A donor in a square quantum well in a strong magnetic field

A unit charge sits at the origin, and the electron is kept to −2 < z < 2 by hard walls, with no image forces. In effective atomic units the nonrelativistic electron has H = ½(p + A)² − 25 − 1/r, with A = 25(−y, x, 0), so B = 50, and the lowest Landau level is at 0. In the 3D continuum, enclose E, the lowest level with L_z = 0.

Bounds, including those on constants and percentages, are rounded outwards (lower ones down, upper ones up), as are the least and greatest depths. Gaps and percentages come from the printed numbers.

Binding is measured from the empty well's lowest level, (1/32)π² ≈ 0.30843.

The Landau level n costs 50n. Let Vₙ(z) be the attraction's element between levels 0 and n. A unit charge at the origin has V₀ = 5·g, with ζ = 5·|z| and g = √π exp(ζ²) erfc ζ. That peaks at √(25π) ≤ 8.87, where (Vₙ/V₀)² = 1/4, 9/64 and 25/256 for n = 1, 2, 3, and falls as 1/|z| − 0.02/|z|³. On n ≥ 1, a computed matrix norm gives 1/r ≤ 1.61n√B, so the attraction and E use at most 1.61/√50 + 0.30843/50 ≤ 0.24 of those levels' cost. Completing the square on them puts E between the lowest levels of the 1D wells V₀ and
  W = V₀ + Y/0.76,  Y = Σ Vₙχₙ over all n ≥ 1.
Freezing z gives χₙ = Vₙ/(50n), and Schur's test allows the smoothed χₙ = (50n + ½p_z²)⁻¹Vₙ, taken on the whole line. The table's Y is summed from unrounded Vₙ.
z | axial attraction | V₀ | V₁ | V₂ | frozen Y | smoothed Y
0 | ∞ | 8.86 | 4.43 | 3.3 | 0.69 | 0.35
0.05 | 20.0 | 6.83 | 2.59 | 1.6 | 0.18 | 0.14
0.1 | 10.0 | 5.46 | 1.59 | 0.83 | 0.060 | 0.064
0.2 | 5.00 | 3.79 | 0.684 | 0.25 | 0.010 | 0.014
0.4 | 2.50 | 2.26 | 0.185 | 0.036 | 7.0e-4 | 0.0011
1 | 1.00 | 0.981 | 0.0179 | 9.2e-4 | 6.4e-6 | 7.4e-6

The nodes of u″ = −q²u, q² = 2(depth + ε), count the levels below ε. Take ε = −3.46 with the frozen W's greatest depth in each step, and ε = −2.58 with V₀'s least. Start from u′(0) = 0, by symmetry, and carry q and u′/u unrounded.
z | greatest | q | final u′/u | least | q | final u′/u
0 to 0.02 | 9.78 | 3.56 | −0.253 | 7.93 | 3.27 | −0.214
0.02 to 0.05 | 8.45 | 3.16 | −0.558 | 6.82 | 2.91 | −0.472
0.05 to 0.08 | 7.08 | 2.69 | −0.789 | 5.93 | 2.59 | −0.684
0.08 to 0.12 | 6.07 | 2.28 | −1.03 | 5.02 | 2.21 | −0.904
0.12 to 0.16 | 5.09 | 1.81 | −1.21 | 4.32 | 1.87 | −1.08
0.16 to 0.21 | 4.37 | 1.35 | −1.39 | 3.66 | 1.47 | −1.26
0.21 to 0.27 | 3.69 | 0.678 | −1.54 | 3.07 | 0.990 | −1.43
0.27 to 0.36 | 3.1 | 0.849i | −1.72 | 2.46 | 0.490i | −1.61
0.36 to 0.5 | 2.48 | 1.40i | −1.89 | 1.86 | 1.20i | −1.82
0.5 to 0.7 | 1.88 | 1.78i | −2.02 | 1.37 | 1.56i | −2.08
0.7 to 2 | 1.38 | 2.04i | −0.170 | 0.497 | 2.04i | 6.32 (after a node)
With 0 and 1 nodes in z > 0, −3.46 ≤ E ≤ −2.58.

With fine steps, and χ₁ to χ_N smoothed and used in the trial f(z)(|0⟩ + Σχₙ|n⟩):
N | lower | upper | gap/binding | seconds
0 | −3.051 | −2.963 | 2.7% | 0.2
1 | −3.035 | −2.995 | 1.2% | 0.2
3 | −3.031 | −3.004 | 0.81% | 0.2
10 | −3.029 | −3.008 | 0.63% | 0.2
40 | −3.029 | −3.009 | 0.60% | 0.2
Relative gaps use the electron's binding energy at the best upper bound, 3.31743. The adiabatic approximation, which keeps V₀ alone, has its level between −2.964 and −2.963. So the fine steps account for a gap of at most 0.031%, and that approximation misses between 1.3% and 2.0% of the binding.

The adiabatic state has ⟨V₀⟩ ≈ 3.91 and √⟨z²⟩ ≈ 0.392 (uncertified), and rms distance from the axis √(2/50) ≈ 0.200.

Varying L_z:
L_z | lower | upper
0 | −3.029 | −3.009
−1 | −2.0469 | −2.0448
−2 | −1.67479 | −1.67405
−3 | −1.45902 | −1.45864
−4 | −1.31159 | −1.31134
−5 | −1.20157 | −1.20140